Weighted cluster bounds for the t–J–V model on a two-dimensional net with triangles and two sites per cell at n = 1/2

Spin-½ electrons move on an infinite two-dimensional lattice with sites A and B in each cell, and the operators c are projected so that no site is doubly occupied. Each cell's bonds, with the far end's cell offset in brackets, are of three types:
  α: A–B
  β: A–A(1,0), B–B(1,1)
  γ: B–A(1,0), A–B(1,1)
Each site has five bonds.

  H = Σ_bonds [−t T_ij + V n_i n_j + J(S_i·S_j − (1/4) n_i n_j)],

with T_ij = Σ_σ (c†_iσ c_jσ + h.c.), n_i = n_i↑ + n_i↓ and S_i the spin at i. Here t = −1, V = 3 and J = 1. There are n = 1/2 electrons per site, or 1 per cell, and e is the ground-state energy per site. How well do clusters of 2 to 10 sites bound e from below?

Bounds are rounded outwards (lower ones down, upper ones up), and a tiny safety margin can shift even round values. Unless stated otherwise, gaps and percentages come from the printed numbers.

Single bonds. First write H as a sum of two-site operators h.
  α, 1 per cell: h = T_12 + S_1·S_2 + 2.75 n_1 n_2. With N = 0 to 2 electrons the lowest levels are 0, −1 and 2.
  β, 2 per cell: the same h as α.
  γ, 2 per cell: the same h as α.
The minima add, so e ≥ [−1 + 2 × (−1) + 2 × (−1)]/2 = −2.5000.

Upper bounds come from trial states. Uncorrelated sites, filled at random, have energy 1.71875. A Fermi sea with one fixed spin direction on each site in a doubled cell (a net spin of 0.16 per site, densities that differ by up to 0.85 on equivalent sites) gives e ≤ 0.4291. Separate strips holding 13/15 of the bonds, in matrix-product states of bond dimension 120, give e ≤ 0.4185. A gap is the distance from a lower bound to 0.4185, relative to the energy 1.71875 − 0.4185 ≈ 1.3003 gained over the uncorrelated sites.

Anderson's clusters. Averaging a ground state over the lattice's symmetries keeps its energy and gives equivalent terms equal means. All sites are equivalent. So if a cluster operator h has the same total coefficient, for each type of term, as one cell of H − μ Σ n_i, then 2e − μ = ⟨h⟩, which is at least the lowest level λ of h over all sectors of particle number and Sᶻ. Each bound has its own best μ, and a cluster's means refer to a mixture of the lowest states of h with the right density. The table gives the lower bound on e when each total is shared equally, and when the shares are optimized. Sites are named by position, so B10 is site B of cell (1,0).
row | sites | shape | bonds | largest sector | equal weights | optimized | gap | seconds
(a) | A00 B00 A10 | triangle | 1α 1β 1γ | 6 | −0.5185 | −0.5001 | 71% | <0.1
(b) | A00 B00 A10 B11 | two triangles | 1α 2β 2γ | 12 | −0.6486 | −0.5001 | 71% | <0.1
(c) | A00 B00 A10 B11 A21 | two triangles, one dangling site | 1α 2β 3γ | 30 | −0.4863 | −0.2804 | 54% | 0.2
(d) | A00 A11 B11 A21 B22 | two triangles, one dangling site | 1α 2β 3γ | 30 | −0.6457 | −0.2887 | 54% | 0.2
(e) | A00 B00 A10 B11 A21 B21 | two triangles, two 5-rings | 2α 2β 4γ | 90 | −0.6615 | −0.2562 | 52% | 0.2
(f) | A00 B00 A10 B10 A20 B21 | three triangles | 2α 3β 3γ | 90 | −0.6081 | 0.0365 | 29% | 0.4
(g) | A00 B00 A10 B10 B11 A21 B21 | three triangles, two 5-rings | 3α 3β 4γ | 210 | −0.4884 | −0.2408 | 51% | 1
(h) | A00 B00 B01 A11 B11 A21 B22 | three triangles, one dangling site | 2α 3β 4γ | 210 | −0.6075 | 0.0435 | 29% | 0.8
(i) | A00 B00 A10 B10 A11 B11 A21 B21 | four triangles, two 5-rings | 4α 4β 4γ | 560 | −0.5330 | −0.2401 | 51% | 2
(j) | A00 B00 A01 B01 A11 B11 A21 B22 | four triangles | 3α 4β 4γ | 560 | −0.5323 | 0.0650 | 27% | 1
(k) | A00 B00 A10 B10 B11 A20 A21 B21 A31 | five triangles, two 5-rings | 3α 5β 6γ | 1680 | −0.2129 | 0.0771 | 26% | 8
(l) | A00 A10 B10 A11 B11 A21 B21 A31 B32 | four triangles, 5-ring | 3α 5β 5γ | 1680 | −0.5283 | 0.0740 | 26% | 5
(m) | A00 B00 A10 B10 A11 B11 A21 B21 A31 B32 | six triangles, two 5-rings | 4α 6β 6γ | 4200 | −0.3885 | 0.0849 | 26% | 10
With equal weights (b), (d), (e), (f), (g), (h), (i), (j), (l) and (m) each lose to some smaller cluster. Optimized, (f) with 6 sites beats every equal-weight row. At equal size, optimized (h) beats (g) and (j) beats (i) despite having fewer bonds.

Number the sites as listed, from 1. Row (a) has bonds α 12, β 13, γ 23. Its optimized weights, at μ = 5, round to
  h = T_12 + 2 T_13 + 2 T_23 + S_1·S_2 + 2 S_1·S_3 + 2 S_2·S_3 + 2.75 n_1 n_2 + 5.5 n_1 n_3 + 5.5 n_2 n_3 − 3 n_1 − 3 n_2 − 4 n_3.
With 0, 1, 2, … electrons the lowest levels are about 0.00, −6.000, −6.000, 2.00. The proved minimum gives e ≥ [−6.0001 + 5]/2 ≥ −0.5001.

Row (c) has bonds α 12, β 13 24, γ 14 23 45. Its optimized weights, at μ = 5.75, round to
  h = T_12 + 0.21 T_13 + 1.79 T_24 + 0.97 T_14 + 0.4 T_23 + 0.63 T_45 + S_1·S_2 + 0.39 S_1·S_3 + 1.61 S_2·S_4 + 0.32 S_1·S_4 + 0.55 S_2·S_3 + 1.13 S_4·S_5 + 2.75 n_1 n_2 + 0.39 n_1 n_3 + 5.11 n_2 n_4 + 2.68 n_1 n_4 + 0.78 n_2 n_3 + 2.04 n_4 n_5 − 2.59 n_1 − 3.42 n_2 − 0.55 n_3 − 4.12 n_4 − 0.82 n_5.
The levels are about 0.00, −5.66, −6.310, −6.313, −6.10, 0.42. The proved minimum gives e ≥ [−6.3130 + 5.75]/2 = −0.2815. A separate certificate, not shown, has less rounded coefficients, and its own minimum over all particle numbers gives −0.2804.

Row (e) has bonds α 12 56, β 13 24, γ 14 23 36 45. Its optimized weights, at μ = 5.31, round to
  h = 1.01 T_12 − 0.01 T_56 + 2(T_13 + T_24)/2 + 1.4(T_14 + T_23)/2 + 0.6(T_36 + T_45)/2 + 0.51 S_1·S_2 + 0.49 S_5·S_6 + 2(S_1·S_3 + S_2·S_4)/2 + 0.63(S_1·S_4 + S_2·S_3)/2 + 1.37(S_3·S_6 + S_4·S_5)/2 + 2.4 n_1 n_2 + 0.35 n_5 n_6 + 5.5(n_1 n_3 + n_2 n_4)/2 + 3.44(n_1 n_4 + n_2 n_3)/2 + 2.06(n_3 n_6 + n_4 n_5)/2 − 5.53(n_1 + n_2)/2 − 4.25(n_3 + n_4)/2 − 0.84(n_5 + n_6)/2.
The levels are about 0.00, −3.83, −5.825, −5.822, −5.821, −3.88, 1.10. The proved minimum gives e ≥ [−5.8246 + 5.31]/2 = −0.2573. A separate certificate with less rounded coefficients gives −0.2562.

Row (j) has bonds α 12 34 56, β 26 35 57 68, γ 16 45 58 67. In its certificate, at μ = 6.14, h is the sum over rows of the coefficient times the average of the operators.
operators | equal share | mean at equal shares (uncertified) | optimized coefficient, rounded
T_ij on α bonds, total 1:
  T_12, T_34 | 2/3 | −0.98 | 0.31
  T_56 | 1/3 | 0.13 | 0.69
T_ij on β bonds, total 2:
  T_26, T_35 | 1/2 | −0.04 | 0.79
  T_57, T_68 | 1/2 | −0.38 | 1.21
T_ij on γ bonds, total 2:
  T_16, T_45 | 1/2 | −0.04 | 0.79
  T_58, T_67 | 1/2 | −0.38 | 1.21
S_i·S_j on α bonds, total 1:
  S_1·S_2, S_3·S_4 | 2/3 | 0.004 | 0.09
  S_5·S_6 | 1/3 | −0.01 | 0.91
n_i n_j on α bonds, total 2.75:
  n_1 n_2, n_3 n_4 | 2/3 | 0.02 | 1.47
  n_5 n_6 | 1/3 | 0.01 | 1.28
S_i·S_j on β bonds, total 2:
  S_2·S_6, S_3·S_5 | 1/2 | −0.001 | 1.13
  S_5·S_7, S_6·S_8 | 1/2 | −0.02 | 0.87
n_i n_j on β bonds, total 5.5:
  n_2 n_6, n_3 n_5 | 1/2 | 0.04 | 3.24
  n_5 n_7, n_6 n_8 | 1/2 | 0.03 | 2.26
S_i·S_j on γ bonds, total 2:
  S_1·S_6, S_4·S_5 | 1/2 | −0.001 | 1.13
  S_5·S_8, S_6·S_7 | 1/2 | −0.02 | 0.87
n_i n_j on γ bonds, total 5.5:
  n_1 n_6, n_4 n_5 | 1/2 | 0.04 | 3.24
  n_5 n_8, n_6 n_7 | 1/2 | 0.03 | 2.26
n_i, total −12.28:
  n_1, n_4 | 1/4 | 0.51 | −2.18
  n_2, n_3 | 1/4 | 0.51 | −2.18
  n_5, n_6 | 1/4 | 0.08 | −5.75
  n_7, n_8 | 1/4 | 0.90 | −2.17
The levels are about 0.00, −3.68, −6.013, −5.977, −6.010, −6.008, −6.006, −4.04, 0.05. The proved minimum gives e ≥ [−6.0130 + 6.14]/2 = 0.0635. A separate certificate with less rounded coefficients gives 0.0650. Equal weights let ⟨T_56⟩ exceed ⟨T_12⟩ by 1.11, and the optimum brings both to about 0.01.

Reweighting (j) gains 0.5973, or 63% of its gap at equal weights. By the unrounded bounds of separate runs, reweighting only n_i gives 75% of that gain, only T_ij gives 43%, only S_i·S_j gives 4% and only n_i n_j gives 2%. Reweighting all but n_i gives 51%, all but T_ij gives 95%, all but S_i·S_j gives 98% and all but n_i n_j gives 99%.

The gap 0.3535 of (j) splits among the terms of H by the difference of their uncertified means:
term | coefficient per site | mean in the bound | in the best trial state | part of the gap
T_ij on α bonds | 0.5 | 0.0103 | −0.0872 | −0.0488
T_ij on β bonds | 1 | −0.4295 | −0.2708 | 0.1587
T_ij on γ bonds | 1 | −0.4295 | −0.2165 | 0.2130
S_i·S_j on α bonds | 0.5 | −0.1689 | −0.1893 | −0.0102
n_i n_j on α bonds | 1.375 | 0.2971 | 0.2771 | −0.0275
S_i·S_j on β bonds | 1 | −0.0483 | −0.0181 | 0.0302
n_i n_j on β bonds | 2.75 | 0.1257 | 0.1114 | −0.0393
S_i·S_j on γ bonds | 1 | −0.0483 | −0.0588 | −0.0105
n_i n_j on γ bonds | 2.75 | 0.1257 | 0.1577 | 0.0880
These approximate parts add up to 0.3536.

Result: 0.0849 ≤ e ≤ 0.4185, a gap of 26%. The lower bound comes from row (m), by a separate certificate that is not shown.